A spin glass with unequal bonds on the kagome lattice, repeating every 18 sites

The infinite kagome lattice consists of the integer points (x, y) with x and y not both even, with metric R² = x² + xy + y². Spins σ = ±1 have H = −Σ J σσ′, with bonds on the pairs at R² = 1. The couplings have periods (6,0) and (0,4). A cell's sites are a (1,0), b (3,0), c (5,0), d (0,1), e (1,1), f (2,1), g (3,1), h (4,1), i (5,1), j (1,2), k (3,2), l (5,2), m (0,3), n (1,3), o (2,3), p (3,3), q (4,3), r (5,3). Two letters name a bond, which may cross into the next cell. Unless listed, J = 1.

Sample 1: J = −1 on bp, fg, hk, qr; J = −2 on bg; J = 2 on gh, hi, ko, mr; J = −3 on mn, pq; J = 3 on ae, ao, bf, bq, cr, di, ej, fj, jn, lr, op.
Sample 2: J = −1 on ae, an, bf, ci, cm, de, gh; J = 2 on bg, ej, mn; J = −3 on cr, di; J = 3 on ch, gk, hk, il, jn.
Sample 3: J = −1 on bf, fj; J = −2 on de; J = 2 on ch, cr, di, ef, jm, lr, op; J = −3 on an, gh, lq; J = 3 on ad, bp, gk, qr.
Sample 4: J = −1 on ad, an, ao, de, di, fj, gh, gk, hi, il, no; J = −2 on jn, lq; J = 2 on ej, mn, op, qr; J = 3 on bf, bq, ci, cm, cr, kp.

Bound each sample's ground-state energy per cell, E₀, over all configurations of the infinite lattice.

Per cell, E = −S + 2W, where S is the sum of the strengths |J|, and W is that sum over the broken (positive) terms. A loop with a negative product of J is frustrated: it must break a bond. If such loops are weighted so that those through each term add to at most its strength, their total weight is at most W. Those tried here repeat no letter, and loops must close in the infinite lattice.

Sample 1 has S = 67. Its shortest candidates have 3 terms (ghk, jmn, lqr), and the best weights give W ≥ 3. Breaking gk, jm, lq in every cell would pay for these, but gives adicmn no break. Allowing up to 6, 7, 8 terms (6, 27, 83 candidates) gives 5, 8, 9.
The certificate puts weight 2 on aejfbqpo; 1 on jmn, adicmn, aefbpo, fgkonj, bghcrlq, dejnmrl, hilrqpk. So E₀ ≥ −67 + 2·9 = −49.
Setting σ = +1 only on b, q breaks bf, fg, hk, lq, mn, so W = 9 and E₀ = −49. The shortest loops proved 33% of W. A ground state can break terms with spare strength only at zero density, and here these are bg, cr, di, gh, hi, ko, mr.

Sample 2 has S = 53. Its shortest candidates have 3 terms (ano, bfg, chi, dil, ghk), and the best weights give W ≥ 5. Breaking an, bf, ci, dl, gh in every cell would pay for these, but gives aefgbpo no break. Allowing up to 6, 7 terms (6, 25 candidates) gives 5, 6.
The certificate puts weight 1 on ano, bfg, chi, dil, ghk, bgkhcrq. So E₀ ≥ −53 + 2·6 = −41.
Setting σ = +1 only on a, b, d, and reversing all spins with each step of (0,4), breaks an, bg, ci, dl, gh, so W = 6 and E₀ = −41. The shortest loops proved 83% of W. Strength is spare on ad, ae, bp, ch, cm, cr, de, di, ef, ej, fj, gk, hk, il, jm, jn, ko, kp, lq, lr, mn, mr, op, pq.

Sample 3 has S = 58. Its shortest candidates have 3 terms (ade, ano, bfg, efj, ghk, lqr), and the best weights give W ≥ 7. Breaking ae, ao, bf, ej, hk, lr in every cell would pay for these, but gives adicmn no break. Allowing up to 6, 7, 8 terms (12, 30, 70 candidates) gives 8, 17/2, 9.
The certificate puts weight 2 on lqr; 1 on ade, ano, bfg, efj, ghk, adihcmn, adicrmjn. So E₀ ≥ −58 + 2·9 = −40.
Setting σ = +1 only on e, f, g, k, o, p, q, r, and reversing all spins with each step of (0,4), breaks ae, bg, cm, ej, hk, lr, mr, no, so W = 9 and E₀ = −40. The shortest loops proved 78% of W. Strength is spare on bp, bq, ch, cr, de, dl, ef, gh, gk, il, jm, ko, kp, lq, op, pq, qr.

Sample 4 has S = 54. Its shortest candidates have 3 terms (ano, chi, efj, jmn, lqr), and the best weights give W ≥ 5. Breaking an, ch, ef, jm, lr in every cell would pay for these, but gives hilqpk no break. Allowing up to 6 terms (10 candidates) gives 6.
The certificate puts weight 1 on ano, efj, jmn, lqr, bghcrq, hilqpk. So E₀ ≥ −54 + 2·6 = −42.
Setting σ = +1 only on b, d, f, g, l, m, n, r, and reversing all spins with each step of (0,4), breaks an, ef, hi, jm, qr, so W = 6 and E₀ = −42. The shortest loops proved 83% of W. Strength is spare on ad, ae, bf, bp, bq, ci, cm, cr, de, di, dl, ej, fg, gk, jn, ko, kp, mn, mr, op.

All this took 2 s.